Positive operators on three qubits: is AB + BA ≥ 0?

X, Y, Z are Pauli matrices, and a string is a product of them. Show that A and B are nonnegative, and decide whether AB + BA ≥ 0, as it would be for numbers.
  (a) A = 8 + 3X₁X₃ − X₁Z₃ − 4Y₁Y₃; B = 7 − 3X₂ + 4X₂Z₃
  (b) A = 3 + X₁X₃ + X₁Z₃ − Y₁Y₃; B = 2 − X₂ + X₂Z₃
  (c) A = 6 + X₁X₃ − 2X₁Z₃ + 3Y₁Y₃; B = 5 + X₂ + 4X₂Z₃
  (d) A = 7 + 2X₁X₃ − 3X₁Z₃ + 3Y₁Y₃; B = 5 − 3X₂ + 2X₂Z₃

Bounds are rounded outwards (lower ones down, upper ones up).

(a) A sum Σ aP of mutually anticommuting strings squares to Σ a², so it is at least −√(Σ a²). Splitting the terms into such groups,
  3X₁X₃ − X₁Z₃ ≥ −√(9 + 1) = −√10
  −4Y₁Y₃ ≥ −4
and A ≥ 4 − √10 ≥ 0.83. Likewise
  −3X₂ + 4X₂Z₃ ≥ −7 (term by term)
and B ≥ 0. If A and B commuted, that would settle it. But AB − BA = −24iX₁X₂Y₃ − 32iY₁X₂X₃.

Anticommuting pairs drop out of the symmetric product: AB + BA = 112 − 18X₁X₂X₃ + 42X₁X₃ + 6X₁X₂Z₃ − 8X₁X₂ − 14X₁Z₃ + 24Y₁X₂Y₃ − 56Y₁Y₃ − 48X₂ + 64X₂Z₃. The question is whether M = AB + BA = 112 + 2H is nonnegative, where H = −9X₁X₂X₃ + 21X₁X₃ + 3X₁X₂Z₃ − 4X₁X₂ − 7X₁Z₃ + 12Y₁X₂Y₃ − 28Y₁Y₃ − 24X₂ + 32X₂Z₃.

Take these blocks side by side (unnormalized, with Z = 1 on ↑):
  |↑↑⟩ − 3|↓↓⟩ on sites 1 and 3, with ⟨X₁⟩ = ⟨X₁Z₃⟩ = 0, ⟨Z₃⟩ = −4/5, ⟨X₁X₃⟩ = −3/5, ⟨Y₁Y₃⟩ = 3/5
  |↑⟩ + |↓⟩ on site 2, with ⟨X₂⟩ = 1
A term's mean is the product of its parts' means in the blocks. This gives ⟨H⟩ = −9·(−3/5) + 21·(−3/5) + 12·(3/5) − 28·(3/5) − 24 + 32·(−4/5) = −332/5 = −66.4. Then ⟨M⟩ = 112 + 2·(−66.4) = −20.8, so the inequality is false. M's least eigenvalue (uncertified) is about −21.260.

(b) Grouping the terms,
  X₁X₃ + X₁Z₃ ≥ −√(1 + 1) = −√2
  −Y₁Y₃ ≥ −1
and A ≥ 2 − √2 ≥ 0.58. Likewise
  −X₂ + X₂Z₃ ≥ −2 (term by term)
and B ≥ 0. But AB − BA = −2iX₁X₂Y₃ − 2iY₁X₂X₃.

Now AB + BA = 12 − 2X₁X₂X₃ + 4X₁X₃ − 2X₁X₂Z₃ + 2X₁X₂ + 4X₁Z₃ + 2Y₁X₂Y₃ − 4Y₁Y₃ − 6X₂ + 6X₂Z₃. The question is whether M = AB + BA = 12 + 2H is nonnegative, where H = −X₁X₂X₃ + 2X₁X₃ − X₁X₂Z₃ + X₁X₂ + 2X₁Z₃ + Y₁X₂Y₃ − 2Y₁Y₃ − 3X₂ + 3X₂Z₃.

Take these blocks side by side:
  2|↑↑⟩ − |↓↑⟩ − 6|↓↓⟩ on sites 1 and 3, with ⟨X₁⟩ = ⟨X₁Z₃⟩ = −4/41, ⟨Z₃⟩ = −31/41, ⟨X₁X₃⟩ = −24/41, ⟨Y₁Y₃⟩ = 24/41
  |↑⟩ + |↓⟩ on site 2, with ⟨X₂⟩ = 1
This gives ⟨H⟩ = 24/41 + 2·(−24/41) + 4/41 − 4/41 + 2·(−4/41) + 24/41 − 2·(24/41) − 3 + 3·(−31/41) = −272/41 ≤ −6.6341. Then ⟨M⟩ = 12 + 2·(−272/41) = −52/41 ≤ −1.2682, so the inequality is false. M's least eigenvalue is about −1.320.

(c) Grouping the terms,
  X₁X₃ − 2X₁Z₃ ≥ −√(1 + 4) = −√5
  3Y₁Y₃ ≥ −3
and A ≥ 3 − √5 ≥ 0.76. Likewise
  X₂ + 4X₂Z₃ ≥ −5 (term by term)
and B ≥ 0. But AB − BA = −8iX₁X₂Y₃ + 24iY₁X₂X₃.

Now AB + BA = 60 + 2X₁X₂X₃ + 10X₁X₃ − 4X₁X₂Z₃ − 16X₁X₂ − 20X₁Z₃ + 6Y₁X₂Y₃ + 30Y₁Y₃ + 12X₂ + 48X₂Z₃. The question is whether M = AB + BA = 60 + 2H is nonnegative, where H = X₁X₂X₃ + 5X₁X₃ − 2X₁X₂Z₃ − 8X₁X₂ − 10X₁Z₃ + 3Y₁X₂Y₃ + 15Y₁Y₃ + 6X₂ + 24X₂Z₃.

Take these blocks side by side:
  |↑↑⟩ − 2|↑↓⟩ + 6|↓↑⟩ + |↓↓⟩ on sites 1 and 3, with ⟨X₁⟩ = 4/21, ⟨Z₃⟩ = 16/21, ⟨X₁X₃⟩ = −11/21, ⟨X₁Z₃⟩ = 8/21, ⟨Y₁Y₃⟩ = −13/21
  |↑⟩ − |↓⟩ on site 2, with ⟨X₂⟩ = −1
This gives ⟨H⟩ = (−11/21)·(−1) + 5·(−11/21) − 2·(8/21)·(−1) − 8·(4/21)·(−1) − 10·(8/21) + 3·(−13/21)·(−1) + 15·(−13/21) + 6·(−1) + 24·(−1)·(16/21) = −106/3 ≤ −35.3333. Then ⟨M⟩ = 60 + 2·(−106/3) = −32/3 ≤ −10.6666, so the inequality is false. M's least eigenvalue is about −10.833.

(d) Grouping the terms,
  2X₁X₃ − 3X₁Z₃ ≥ −√(4 + 9) = −√13
  3Y₁Y₃ ≥ −3
and A ≥ 4 − √13 ≥ 0.39. Likewise
  −3X₂ + 2X₂Z₃ ≥ −5 (term by term)
and B ≥ 0. But AB − BA = −8iX₁X₂Y₃ + 12iY₁X₂X₃.

Now AB + BA = 70 − 12X₁X₂X₃ + 20X₁X₃ + 18X₁X₂Z₃ − 12X₁X₂ − 30X₁Z₃ − 18Y₁X₂Y₃ + 30Y₁Y₃ − 42X₂ + 28X₂Z₃. The question is whether M = AB + BA = 70 + 2H is nonnegative, where H = −6X₁X₂X₃ + 10X₁X₃ + 9X₁X₂Z₃ − 6X₁X₂ − 15X₁Z₃ − 9Y₁X₂Y₃ + 15Y₁Y₃ − 21X₂ + 14X₂Z₃.

Take these blocks side by side:
  |↑↑⟩ − 5|↑↓⟩ + 2|↓↑⟩ on sites 1 and 3, with ⟨X₁⟩ = ⟨X₁Z₃⟩ = 2/15, ⟨Z₃⟩ = ⟨X₁X₃⟩ = ⟨Y₁Y₃⟩ = −2/3
  |↑⟩ + |↓⟩ on site 2, with ⟨X₂⟩ = 1
This gives ⟨H⟩ = −6·(−2/3) + 10·(−2/3) + 9·(2/15) − 6·(2/15) − 15·(2/15) − 9·(−2/3) + 15·(−2/3) − 21 + 14·(−2/3) = −193/5 = −38.6. Then ⟨M⟩ = 70 + 2·(−38.6) = −7.2, so the inequality is false. M's least eigenvalue is about −7.407.